The saturation field of the Hubbard model on a chain with hexagons and four sites per cell

Spin-½ electrons move on an infinite one-dimensional lattice with sites A, B, C and D in each cell. Each cell's bonds, with the far end's cell offset in brackets, are of three types:
  α: A–D, B–C
  β: C–D, A–B(1)
  γ: B–C(1), D–A(1)
Each site has three bonds.

  H = −Σ_bonds t T_ij + Σ_sites U d_i,

with T_ij = Σ_σ (c†_iσ c_jσ + h.c.), n_i = n_i↑ + n_i↓ and d_i = n_i↑ n_i↓. Here t = 1 and U = 2. There is n = 1 electron per site. A field adds −ω times the total Sᶻ. What is the least ω = ω_c at which the state with all spins up is a ground state?

Bounds are rounded outwards (lower ones down, upper ones up), and Lanczos's values of Δ up. Percentages come from the printed bounds.

A lower bound on ω_c. The polarized state cannot hop, and is an eigenstate of H with energy 0 per site. If one flipped spin changes H by Δ, a dilute gas of them wins for ω < −Δ. Apply S⁻_A − S⁻_B + S⁻_C − S⁻_D, summed over the cells R with phase exp(ikR) at k = 0. Lanczos's recursion from this state has the diagonal elements 0, 2, 2, 2, 2 and squared couplings 12, 8, 16, 16/3. Two vectors give Δ = 1 − √(1 + 12) ≤ −2.6055, and further ones −3.2360, −3.7962 and −3.9392.
A larger basis has every configuration, up to translation, that H reaches in a few steps from a flip within one site. With 140 of them, the lowest Δ is about −4.055 at k = 0, −3.980 at π/6, −3.759 at π/3, −3.403 at π/2, −3.040 at 2π/3, −2.911 at 5π/6 and −2.668 at π. At k = 0 the proved bounds are:
steps | configurations | ω_c is at least
1 | 16 | 2.6055
2 | 40 | 3.2360
3 | 68 | 3.8179
4 | 92 | 3.9580
6 | 140 | 4.0548
9 | 212 | 4.0869
12 | 284 | 4.0935
The flip can also fall apart. A hole at k = 0 changes H by at most −3.0000, and a distant down electron at k = 0 by at most −1.0000, so ω_c ≥ 4, which is no better.

An upper bound. Spread the terms of one cell of H − ωSᶻ − μ Σ n_i over equivalent places in a cluster operator h, or in several (I, II, …). The whole is then a positive sum of symmetric copies of these, so if all spins up is lowest in each, it is an exact ground state. The table has the least ω for which this was proved, with each type of term's total shared equally and with the shares optimized. In equal sharing, each of several clusters counts once for every symmetric copy that it has per cell. All sites are equivalent. Sites are named by position, so B1 is site B of cell 1.
row | sites | bonds | equal weights | optimized | excess over 4.0935 | seconds
(a) | A0 D0; A0 B1; B0 C1 | 1α; 1β; 1γ | 5.083 | 5.083 | 24% | <0.1
(b) | A0 C0 D0; A0 D0 A1 | 1α 1β; 1α 1γ | 5.647 | 4.773 | 17% | 0.2
(c) | A0 B0 B1 C1 | 1α 1β 1γ | 5.194 | 4.630 | 13% | 0.1
(d) | A0 C0 D0 A1 | 1α 1β 1γ | 5.697 | 4.606 | 13% | 0.1
(e) | A0 B0 C0 D0 C1 | 2α 1β 1γ | 5.267 | 4.540 | 11% | 0.3
(f) | A0 B0 C0 D0 A1 | 2α 1β 1γ | 6.450 | 4.510 | 10% | 0.3
(g) | A0 B0 C0 D0 B1 C1 | 3α 2β 1γ | 5.644 | 4.487 | 9.6% | 0.6
(h) | A0 B0 B1 C1 D1 C2 | 1α 2β 2γ | 6.933 | 4.442 | 8.5% | 0.7
(i) | A0 B0 C0 D0 A1 B1 C1 | 3α 2β 2γ | 4.795 | 4.412 | 7.8% | 4
(j) | A0 B0 D0 B1 C1 D1 C2 | 2α 2β 2γ | 5.752 | 4.395 | 7.4% | 3

Row (a), with sites numbered from 1 as listed, has bonds α 12 in I, β 12 in II and γ 12 in III. At ω = 5.09 and μ = 0.465, take
  h on I = −2 T_12 + 2.666(d_1 + d_2)/2 − 0.62(n_1 + n_2)/2 − 6.786(Sᶻ_1 + Sᶻ_2)/2.
  h on II = −2 T_12 + 2.667(d_1 + d_2)/2 − 0.62(n_1 + n_2)/2 − 6.787(Sᶻ_1 + Sᶻ_2)/2.
  h on III = −2 T_12 + 2.667(d_1 + d_2)/2 − 0.62(n_1 + n_2)/2 − 6.787(Sᶻ_1 + Sᶻ_2)/2.
All spins up has −4.013, −4.0135 and −4.0135. With Sᶻ lower by ½, 1, 3/2, … the lowest levels exceed that by about 0.007, 0.004, 3.40, 6.79 on I; 0.007, 0.005, 3.40, 6.79 on II; 0.007, 0.005, 3.40, 6.79 on III. So ω_c ≤ 5.09. The table's 5.083 has a separate certificate, not shown, with less rounded coefficients.

Row (b) has bonds α 13, β 23 in I and α 12, γ 23 in II. At ω = 4.78 and μ = 0.949, take
  h on I = −0.633 T_13 − 2 T_23 − 0.444 d_1 + 1.522 d_2 + 2.433 d_3 + 0.221 n_1 − 0.762 n_2 − 1.218 n_3 − 1.012 Sᶻ_1 − 3.187 Sᶻ_2 − 4.193 Sᶻ_3.
  h on II = −1.367 T_12 − 2 T_23 + 0.234 d_1 + 3.111 d_2 + 1.144 d_3 − 0.048 n_1 − 1.486 n_2 − 0.503 n_3 − 2.18 Sᶻ_1 − 5.361 Sᶻ_2 − 3.187 Sᶻ_3.
All spins up has −5.955 and −7.401. The levels exceed that by about 0.03, 0.005, 0.58, 1.38, 5.44, 8.39 on I; 0.17, 0.005, 1.30, 2.47, 7.17, 10.73 on II. So ω_c ≤ 4.78. The table's 4.773 has a separate certificate.

Row (f) has bonds α 14 23, β 34, γ 45. At ω = 4.51 and μ = 1, take
  h = −1.668 T_14 − 0.332 T_23 − 2 T_34 − 2 T_45 + 0.943 d_1 − 0.326 d_2 + 1.561 d_3 + 4.716 d_4 + 1.106 d_5 − 0.471 n_1 + 0.163 n_2 − 0.781 n_3 − 2.358 n_4 − 0.553 n_5 − 2.483 Sᶻ_1 − 0.507 Sᶻ_2 − 3.487 Sᶻ_3 − 8.513 Sᶻ_4 − 3.05 Sᶻ_5.
All spins up has −13.02. The levels exceed that by about 0.00006, 0.0001, 0.15, 0.54, 2.10, 3.14, 5.10, 6.28, 13.31, 18.04. So ω_c ≤ 4.51.

Row (h) has bonds α 34, β 13 45, γ 24 36. At ω = 4.45 and μ = 0.998, take
  h = −2 T_34 − 2(T_13 + T_45)/2 − 2(T_24 + T_36)/2 + 0.875(d_1 + d_5)/2 + 0.875(d_2 + d_6)/2 + 6.25(d_3 + d_4)/2 − 0.435(n_1 + n_5)/2 − 0.435(n_2 + n_6)/2 − 3.122(n_3 + n_4)/2 − 2.989(Sᶻ_1 + Sᶻ_5)/2 − 2.988(Sᶻ_2 + Sᶻ_6)/2 − 11.823(Sᶻ_3 + Sᶻ_4)/2.
All spins up has −12.892. The levels exceed that by about 0.13, 0.005, 0.53, 0.90, 1.72, 2.28, 3.10, 3.68, 6.39, 8.37, 13.82, 17.80. So ω_c ≤ 4.45. The table's 4.442 has a separate certificate.

Row (j) is best, and equal weights reach only 4.795. Result: 4.0935 ≤ ω_c ≤ 4.395. So no larger complex can lie more than 0.3015 per flip below the best of the trial states. The upper bound comes from row (j), by a separate certificate that is not shown.